Traces of powers of H for the transverse-field Ising model on an open chain of four sites

Each site has a spin ½ with Pauli matrices X, Y, Z, and a string is a product of these. From symmetries and four moments of the spectrum, bound the lowest eigenvalue E₀ of
  (a) H = −Z₁Z₂ − Z₂Z₃ − Z₃Z₄ − X₁ − X₂ − X₃ − X₄
  (b) H = 2Z₁Z₂ + 3Z₂Z₃ + 2Z₃Z₄ − 3X₁ − 2X₂ − 2X₃ − 3X₄

Bounds are rounded outwards (lower ones down, upper ones up). Percentages come from the rounded numbers as printed.

(a) Let τ be the trace divided by 16, which picks out the constant term. Then τ(H) = 0 and τ(H²) = 1 + 1 + 1 + 1 + 1 + 1 + 1 = 7. The commuting pairs give
  2(−Z₁Z₂)(−Z₂Z₃) = 2Z₁Z₃
  2(−Z₁Z₂)(−Z₃Z₄) = 2Z₁Z₂Z₃Z₄
  2(−Z₁Z₂)(−X₃) = 2Z₁Z₂X₃
  2(−Z₁Z₂)(−X₄) = 2Z₁Z₂X₄
  2(−Z₂Z₃)(−Z₃Z₄) = 2Z₂Z₄
  2(−Z₂Z₃)(−X₁) = 2X₁Z₂Z₃
  2(−Z₂Z₃)(−X₄) = 2Z₂Z₃X₄
  2(−Z₃Z₄)(−X₁) = 2X₁Z₃Z₄
  2(−Z₃Z₄)(−X₂) = 2X₂Z₃Z₄
  2(−X₁)(−X₂) = 2X₁X₂
  2(−X₁)(−X₃) = 2X₁X₃
  2(−X₁)(−X₄) = 2X₁X₄
  2(−X₂)(−X₃) = 2X₂X₃
  2(−X₂)(−X₄) = 2X₂X₄
  2(−X₃)(−X₄) = 2X₃X₄
so H² = 7 + 2Z₁Z₃ + 2Z₁Z₂Z₃Z₄ + 2Z₁Z₂X₃ + 2Z₁Z₂X₄ + 2Z₂Z₄ + 2X₁Z₂Z₃ + 2Z₂Z₃X₄ + 2X₁Z₃Z₄ + 2X₂Z₃Z₄ + 2X₁X₂ + 2X₁X₃ + 2X₁X₄ + 2X₂X₃ + 2X₂X₄ + 2X₃X₄. Pairing equal strings, τ(H³) = 0 and τ(H⁴) = 7² + 2² + 2² + 2² + 2² + 2² + 2² + 2² + 2² + 2² + 2² + 2² + 2² + 2² + 2² + 2² = 109.

By Samuelson's inequality, a value taken by a fraction w of a list is within √(variance·(1/w − 1)) of its mean. With w = 1/16, E₀ ≥ −√(7·15) = −√105 ≥ −10.2470.

The string Y₁Z₂Y₃Z₄ anticommutes with every term, so −E₀ is a level of equal multiplicity, and E₀² fills at least 1/8 of the spectrum of H². For H², the variance is τ(H⁴) − τ(H²)². Here the mean is 7 and the variance is 109 − 49 = 60. So E₀² ≤ 7 + √(60·7) = 7 + 2√105, and E₀ ≥ −5.2435.

The best mixed state proportional to (H − b)² has as its energy the lower root of τ(H²)x² − τ(H³)x − τ(H²)². From 7x² − 49 = 0, E₀ ≤ −√7 ≤ −2.6457. To do better, start from the state with X₁ = X₂ = X₃ = X₄ = 1. With c = cos θ and s = sin θ, U = exp(iθG/2) has U†PU = cP + i·sPG if P anticommutes with G. Apply U in turn for
  G = Y₃Z₄, c₁ = 15/17, s₁ = 8/17
  G = Y₂Z₃, c₂ = 15/17, s₂ = 8/17
  G = Y₁Z₂, c₃ = 15/17, s₃ = 8/17
Only products of the fixed strings have nonzero means in the starting state, so ⟨Z₁Z₂⟩ = s₃ = 8/17, ⟨Z₂Z₃⟩ = s₂ = 8/17, ⟨Z₃Z₄⟩ = s₁ = 8/17, ⟨X₁⟩ = c₃ = 15/17, ⟨X₂⟩ = c₂c₃ = 225/289, ⟨X₃⟩ = c₁c₂ = 225/289, ⟨X₄⟩ = c₁ = 15/17. This gives ⟨H⟩ = −8/17 − 8/17 − 8/17 − 15/17 − 225/289 − 225/289 − 15/17 = −1368/289 ≤ −4.7335.

Hence −5.2435 ≤ E₀ ≤ −4.7335, a gap of 11% of the trial energy's depth below the spectrum's mean (at 0). Numerically (uncertified) E₀ ≈ −4.7588, so the lower bound has 95% of the slack.

(b) Here τ(H²) = 4 + 9 + 4 + 9 + 4 + 4 + 9 = 43. The commuting pairs give
  2(2Z₁Z₂)(3Z₂Z₃) = 12Z₁Z₃
  2(2Z₁Z₂)(2Z₃Z₄) = 8Z₁Z₂Z₃Z₄
  2(2Z₁Z₂)(−2X₃) = −8Z₁Z₂X₃
  2(2Z₁Z₂)(−3X₄) = −12Z₁Z₂X₄
  2(3Z₂Z₃)(2Z₃Z₄) = 12Z₂Z₄
  2(3Z₂Z₃)(−3X₁) = −18X₁Z₂Z₃
  2(3Z₂Z₃)(−3X₄) = −18Z₂Z₃X₄
  2(2Z₃Z₄)(−3X₁) = −12X₁Z₃Z₄
  2(2Z₃Z₄)(−2X₂) = −8X₂Z₃Z₄
  2(−3X₁)(−2X₂) = 12X₁X₂
  2(−3X₁)(−2X₃) = 12X₁X₃
  2(−3X₁)(−3X₄) = 18X₁X₄
  2(−2X₂)(−2X₃) = 8X₂X₃
  2(−2X₂)(−3X₄) = 12X₂X₄
  2(−2X₃)(−3X₄) = 12X₃X₄
so H² = 43 + 12Z₁Z₃ + 8Z₁Z₂Z₃Z₄ − 8Z₁Z₂X₃ − 12Z₁Z₂X₄ + 12Z₂Z₄ − 18X₁Z₂Z₃ − 18Z₂Z₃X₄ − 12X₁Z₃Z₄ − 8X₂Z₃Z₄ + 12X₁X₂ + 12X₁X₃ + 18X₁X₄ + 8X₂X₃ + 12X₂X₄ + 12X₃X₄. Pairing equal strings, τ(H³) = 0 and τ(H⁴) = 43² + 12² + 8² + 8² + 12² + 12² + 18² + 18² + 12² + 8² + 12² + 12² + 18² + 8² + 12² + 12² = 4229.

With w = 1/16, E₀ ≥ −√(43·15) = −√645 ≥ −25.3969.

The string Y₁Z₂Y₃Z₄ anticommutes with every term, so E₀² fills at least 1/8 of the spectrum of H². Here the mean is 43 and the variance is 4229 − 1849 = 2380. So E₀² ≤ 43 + √(2380·7) = 43 + 14√85, and E₀ ≥ −13.1177.

From 43x² − 1849 = 0, E₀ ≤ −√43 ≤ −6.5574. To do better, start from the state with X₁ = X₂ = X₃ = X₄ = 1. Apply U in turn for
  G = Y₂Z₃, c₁ = 4/5, s₁ = −3/5
  G = Z₃Y₄, c₂ = 12/13, s₂ = −5/13
  G = Y₁Z₂, c₃ = 12/13, s₃ = −5/13
Then ⟨Z₁Z₂⟩ = s₃ = −5/13, ⟨Z₂Z₃⟩ = s₁ = −3/5, ⟨Z₃Z₄⟩ = s₂ = −5/13, ⟨X₁⟩ = c₃ = 12/13, ⟨X₂⟩ = c₁c₃ = 48/65, ⟨X₃⟩ = c₁c₂ = 48/65, ⟨X₄⟩ = c₂ = 12/13. This gives ⟨H⟩ = 2·(−5/13) + 3·(−3/5) + 2·(−5/13) − 3·(12/13) − 2·(48/65) − 2·(48/65) − 3·(12/13) = −769/65 ≤ −11.8307.

Hence −13.1177 ≤ E₀ ≤ −11.8307, a gap of 11% of the trial energy's depth below the spectrum's mean (at 0). Numerically E₀ ≈ −11.8777, so the lower bound has 96% of the slack.